Exactly solvable pieces for the SU(3) Heisenberg model on a modulated simple cubic lattice, J = (1, 1/2, 2/3, 1/3)

SU(3) spins, each with three colours, sit on an infinite simple cubic lattice with a periodic pattern of couplings. Its 3D cell has two sites (A1, A2), and A1(1,0,0) is A1 shifted by (1,0,0) cells. Each cell's six bonds form four symmetry classes:
class 1, J₁ = 1: A1–A1(1,0,0), A2–A2(1,0,0) (making chains)
class 2, J₂ = 1/2: A1–A2(0,1,0) (making dimers)
class 3, J₃ = 2/3: A1–A2(0,0,1) (making dimers)
class 4, J₄ = 1/3: A1–A2, A1–A2(0,1,1) (making chains)
H = Σ J Pᵢⱼ counts each bond once, and Pᵢⱼ swaps two sites' colours. Bound the ground-state energy per site, e.

Decimal bounds are rounded outwards (lower ones down, upper ones up). Gaps and percentages come from the printed numbers.

Let pₖ be the mean of ⟨P⟩ over class k. The classes have 1, 1/2, 1/2 and 1 bonds per site, so e = p₁ + (1/4)p₂ + (1/3)p₃ + (1/3)p₄. An operator inequality on a small piece, averaged over its symmetry copies, constrains p₁, p₂, p₃ and p₄ in any state. Minimizing e under such constraints gives a lower bound. A piece's sites are numbered as listed. The sum C of all swaps within a set equals Σ (column − row) over the boxes of its Young diagram, which has at most three rows, and subsets' diagrams combine by the Littlewood–Richardson rule. Diagrams are given by row lengths, in the order of the C terms.

Single bonds allow −1 ≤ p₁, p₂, p₃, p₄ ≤ 1, so e ≥ −23/12, with the optimum p = (−1, −1, −1, −1).

Stars.
(a) On the three-arm star {A1, A1(1,0,0), A1(−1,0,0), A2(0,0,1)}, P₁₂+P₁₃+P₁₄ = C(1…4) − C(2…4) has minimum −2, at [2,1,1] [2,1] (C = −2, 0), and next −1, at [3,1] [3] (C = 2, 3). Its bonds 1–2, 1–3 (class 1) and 1–4 (class 3) give 2p₁ + p₃ ≥ −2, which the last optimum's −3 violates.
(b) On the four-arm star {A1, A2, A1(1,0,0), A1(−1,0,0), A2(0,1,1)}, P₁₂+P₁₃+P₁₄+P₁₅ = C(1…5) − C(2…5) has minimum −2, at [2,2,1] [2,2] (C = −2, 0) and [3,1,1] [3,1] (C = 0, 2), and next −1, at [4,1] [4] (C = 5, 6). Its bonds 1–3, 1–4 (class 1) and 1–2, 1–5 (class 4) give 2p₁ + 2p₄ ≥ −2, which the last optimum's −4 violates.
(c) The four-arm star {A1, A1(1,0,0), A1(−1,0,0), A2(0,1,0), A2(0,0,1)} has the levels of (b). Its bonds 1–2, 1–3 (class 1), 1–4 (class 2) and 1–5 (class 3) give 2p₁ + p₂ + p₃ ≥ −2, which the last optimum's −4 violates.
By (a), (b) and (c), e = (1/12)(2p₁ + p₃) + (1/6)(2p₁ + 2p₄) + (1/4)(2p₁ + p₂ + p₃) ≥ −1/6 − 1/3 − 1/2 = −1, now at p = (−1, 0, 0, 0).

Complete multipartite pieces.
(d) On the square {A1, A2(1,0,0), A2, A1(1,0,0)} (opposite corners first), P₁₃+P₁₄+P₂₃+P₂₄ = C(1…4) − C(3,4) − C(1,2) has minimum −2, at [2,1,1] [2] [1,1] (C = −2, 1, −1) and [2,2] [2] [2] (C = 0, 1, 1), up to swapping like groups of sites, and next 0, for example at [2,1,1] [1,1] [1,1] (C = −2, −1, −1). Its bonds 1–4, 2–3 (class 1) and 1–3, 2–4 (class 4) give 2p₁ + 2p₄ ≥ −2, which the last optimum's −2 just meets.
They gain nothing, as p = (−1, 0, 0, 0) still satisfies all 4 inequalities kept for these pieces. The others aren't listed here.

Trial states give upper bounds.
A group of n sites, antisymmetrized in n colours, has P = −1 inside. Between groups of n and m sites with s colours in common, ⟨P⟩ = s/(nm).
Colour {A1, A1(1,0,0)} with 1,2, {A2} with 3, {A1(0,0,1)} with 3 and {A2(0,0,1), A2(−1,0,1)} with 1,2, and repeat by (2,0,−1), (1,0,1) and (0,1,0). Then p₁ = (2 × (−1) + 4 × 0)/6 = −1/3, p₂ = (2 × 0 + 1/2)/3 = 1/6, p₃ = (2 × 0 + 1/2)/3 = 1/6 and p₄ = (4 × 0 + 2 × 1/2)/6 = 1/6, so e ≤ −13/72 < −0.1805.
Colour {A1, A1(1,0,0), A1(−1,0,0)} with 1,2,3 and {A2, A2(1,0,0), A2(−1,0,0)} with 1,2,3, and repeat by (2,0,−1), (1,0,1) and (0,1,0). Then p₁ = (4 × (−1) + 2 × 1/3)/6 = −5/9, p₂ = 1/3, p₃ = 1/3 and p₄ = 1/3, so e ≤ −1/4 = −0.25.
Random colours have e = 23/36, and the second state gains 8/9 on that.

Each row keeps the pieces above it, except in the last column. Gaps run from the exact fractions above to the −1/4 of the second state, relative to that gain.
pieces added | inequalities kept for these pieces (the strongest for each left side) | e ≥ | gap | e ≥ from these and single bonds
single bonds | 8 | −1.9167 | 188% | −1.9167
stars | 28 | −1.0000 | 84% | −1.0000
complete multipartite pieces | 4 | −1.0000 | 84% | −1.0000
The last column also rests on:
  2p₁ + 2p₂ ≥ −2, from equal weights on the square {A1, A2(1,1,0), A1(1,0,0), A2(0,1,0)} (opposite corners first)
  2p₁ + 2p₃ ≥ −2, from equal weights on the square {A1, A2(1,0,1), A1(1,0,0), A2(0,0,1)} (opposite corners first)
  for complete multipartite pieces, e = (1/12)p₁ + (1/6)(2p₁ + 2p₄) + (1/8)(2p₁ + 2p₂) + (1/6)(2p₁ + 2p₃) ≥ −1/12 − 1/3 − 1/4 − 1/3 = −1
Of the inequalities kept in all rows together, 26 aren't printed above, as no bound in the table needs them.

So −1.0000 ≤ e ≤ −0.2500. The second state leaves slack 11/9 in (a), 14/9 in (b) and 14/9 in (c). Multiplied by 1/12, 1/6 and 1/4, that is 14%, 35% and 52% of the gap of 3/4 (101% in all, owing to rounding). With e ≤ −1/4, single bonds and the lettered inequalities force p₁ ≤ 0.667.

With unweighted pieces alone, the bound depends on the number of colours as follows:
colours | inequalities that decide | e ≥
2 | 2p₁ + p₃ ≥ −1 (three-arm star); 2p₁ + 2p₄ ≥ −1 (four-arm star); 2p₁ + p₂ + p₃ ≥ −1 (four-arm star) | −1/2
3 | 2p₁ + p₃ ≥ −2 (three-arm star); 2p₁ + 2p₄ ≥ −2 (four-arm star); 2p₁ + p₂ + p₃ ≥ −2 (four-arm star) | −1
4 | p₁ ≥ −1 (bond); 2p₁ + p₂ + p₃ ≥ −3 (four-arm star); 2p₁ + p₃ + 2p₄ ≥ −3 (five-arm star); 2p₁ + p₂ + p₃ + 2p₄ ≥ −3 (six-arm star) | −4/3
5 | p₁ ≥ −1 (bond); p₂ ≥ −1 (bond); p₃ ≥ −1 (bond); 2p₁ + p₂ + p₃ + 2p₄ ≥ −4 (six-arm star) | −19/12
6 | p₁ ≥ −1 (bond); p₂ ≥ −1 (bond); p₃ ≥ −1 (bond); 2p₁ + p₂ + p₃ + 2p₄ ≥ −5 (six-arm star) | −7/4
8 | p₁ ≥ −1 (bond); p₂ ≥ −1 (bond); p₃ ≥ −1 (bond); p₄ ≥ −1 (bond) | −23/12